Bounds on the spin states of ions of spin 1/2 and 1 joined by a ligand at 90°

The cluster has five orbitals and seven electrons, with model parameters in eV:
- ion A: orbital d₁ at ε = −5; U = 8
- ligand L: orbitals x and y at ε = −6; U = 3, J = 0.6
- ion B: orbitals d₁ and d₂ at ε = −11; U = 8, J = 1
Each atom has Σ εᵢnᵢ + U Σ nᵢ↑nᵢ↓, plus Kanamori's (U − 5J/2)nᵢnⱼ − 2J Sᵢ·Sⱼ + J(c†ᵢ↑c†ᵢ↓cⱼ↓cⱼ↑ + h.c.) for each pair of its orbitals. The hopping −t Σσ (c†ᵢσ cⱼσ + h.c.) has t = 0.57 for A(d₁)–L(x), A(d₁)–L(y) and B(d₁)–L(y); t = −0.57 for B(d₁)–L(x); t = 0.1 for A(d₁)–B(d₁).

E(S) is this finite model's lowest energy with total spin S, measured from −34 eV, the rounded minimum without hopping. Which spin is lowest, and how much of the Hilbert space does a proof need?

Bounds are rounded outwards (lower ones down, upper ones up, after a tiny safety margin that can shift even round values). Unless stated otherwise, differences and percentages come from the printed numbers.

Write n(s) for an atom with n electrons and spin s. The atomic multiplets used below are
- A: 0(0) at 0; 1(1/2) at −5; 2(0) at −2
- L: 2(1) at −10.8; 2(0) at −9.6 and −8.4; 3(1/2) at −12; 4(0) at −12
- B: 1(1/2) at −11; 2(1) at −17; 2(0) at −15; 3(1/2) at −14

Sort the states of spin S into classes by the multiplet on each atom. If a state's parts have lengths xₖ, then ⟨H⟩ ≥ Σ fₖxₖ² − 2Σ τₖₗxₖxₗ, where fₖ is class k's atomic energy and τₖₗ, for l < k, is the norm of the hopping between two classes. So this comparison matrix's lowest eigenvalue bounds E(S) from below. H also conserves the parity of the electron count in each of {A(d₁), L(x), L(y), B(d₁)} and B(d₂), so each parity sector can have its own matrix, and E(S) is at least the least of their bounds. Numerically a lowest state lies in (even, odd) for S = 1/2 and 3/2. There the matrix has 10 classes for S = 1/2 and four classes for S = 3/2.

class | A L B | f | τ to earlier rows, S = 1/2 | τ to earlier rows, S = 3/2 | x² at the bound, S = 1/2 | true weight
1 | 1(1/2) 4(0) 2(1) | 0 | – | – | 0.826 | 0.888
2 | 1(1/2) 4(0) 2(0) | 2 | – | no such state | 0.012 | <10⁻⁵
3 | 1(1/2) 3(1/2) 3(1/2) | 3 | 0.806 to 1, 0.806 to 2 | 0.806 to 1 | 0.085 | 0.055
4 | 2(0) 3(1/2) 2(1) | 3 | 0.806 to 1, 0.100 to 3 | 0.806 to 1, 0.100 to 3 | 0.064 | 0.055
5 | 2(0) 3(1/2) 2(0) | 5 | 0.806 to 2, 0.100 to 3 | no such state | 0.002 | 0.00003
6 | 2(0) 2(1) 3(1/2) | 7.2 | 0.806 to 3, 0.403 to 4, 0.698 to 5 | 0.806 to 3, 0.806 to 4 | 0.002 | 0.0006
7 | 0(0) 4(0) 3(1/2) | 8 | 0.122 to 1, 0.0707 to 2, 1.14 to 3 | no such state | 0.003 | 0.0002
8 | 2(0) 2(0) 3(1/2) | 8.4 | 0.806 to 3, 0.698 to 4, 0.403 to 5 | no such state | 0.002 | 0.001
9 | 2(0) 4(0) 1(1/2) | 9 | 0.122 to 1, 0.0707 to 2, 0.987 to 4, 0.570 to 5 | no such state | 0.002 | 0.0002
10 | 2(0) 2(0) 3(1/2) | 9.6 | 0.806 to 3, 0.698 to 4, 0.403 to 5 | no such state | 0.002 | <10⁻⁵

With their entries unrounded, the matrices' lowest eigenvalues are at least −0.4964 and −0.4136. Next, keep all states below a cut in f. Alone they give an upper bound. Keeping their coupling to the rest, whose own block is replaced by floors from its comparison matrix, gives a lower bound. For S = 1/2 the cuts keep 1, 3, 18 and 32 of 40 states. The last row is a verified diagonalization, and the others took 0.1 s in all.

method | E(1/2) | E(3/2)
classes by charge alone | ≥ −0.6780 | ≥ −0.4168
classes by multiplet | ≥ −0.5306 | ≥ −0.4168
classes by multiplet and parity | ≥ −0.4964 | ≥ −0.4136
cut at 1 eV | [−0.497, 0.001] | [−0.414, 0.001]
cut at 3 eV | [−0.497, 0.001] | [−0.414, 0.001]
cut at 6 eV | [−0.4041, −0.3842] | [−0.4026, −0.3843]
cut at 10 eV | [−0.4041, −0.4040] | [−0.4026, −0.4025]
all states | [−0.40407, −0.40406] | [−0.40253, −0.40252]

For S = 1/2 the multiplet bound in the sector shown misses the last row's upper end by 0.09234 eV, or 23% of |E(1/2)|, which measures the gain from hopping. Making the true state's couplings between classes all negative accounts for <0.1% of the unrounded slack; that part is interference around loops of classes. The ground state is a doublet, and the quartet is 1.53 to 1.55 meV higher. Given its upper bound, the rows down to the cut at 6 eV already exclude the other spin shown.

With every hopping scaled, the bound by multiplet and parity and a numerical eigenvector give these brackets.

factor | E(1/2) | E(3/2) | width/|E(1/2)|
0.25 | [−0.02792, −0.02714] | [−0.02716, −0.02693] | 2.9%
0.5 | [−0.1152, −0.1068] | [−0.1079, −0.1061] | 7.9%
1.5 | [−1.184, −0.842] | [−0.871, −0.842] | 41%
2 | [−2.126, −1.379] | [−1.433, −1.380] | 54%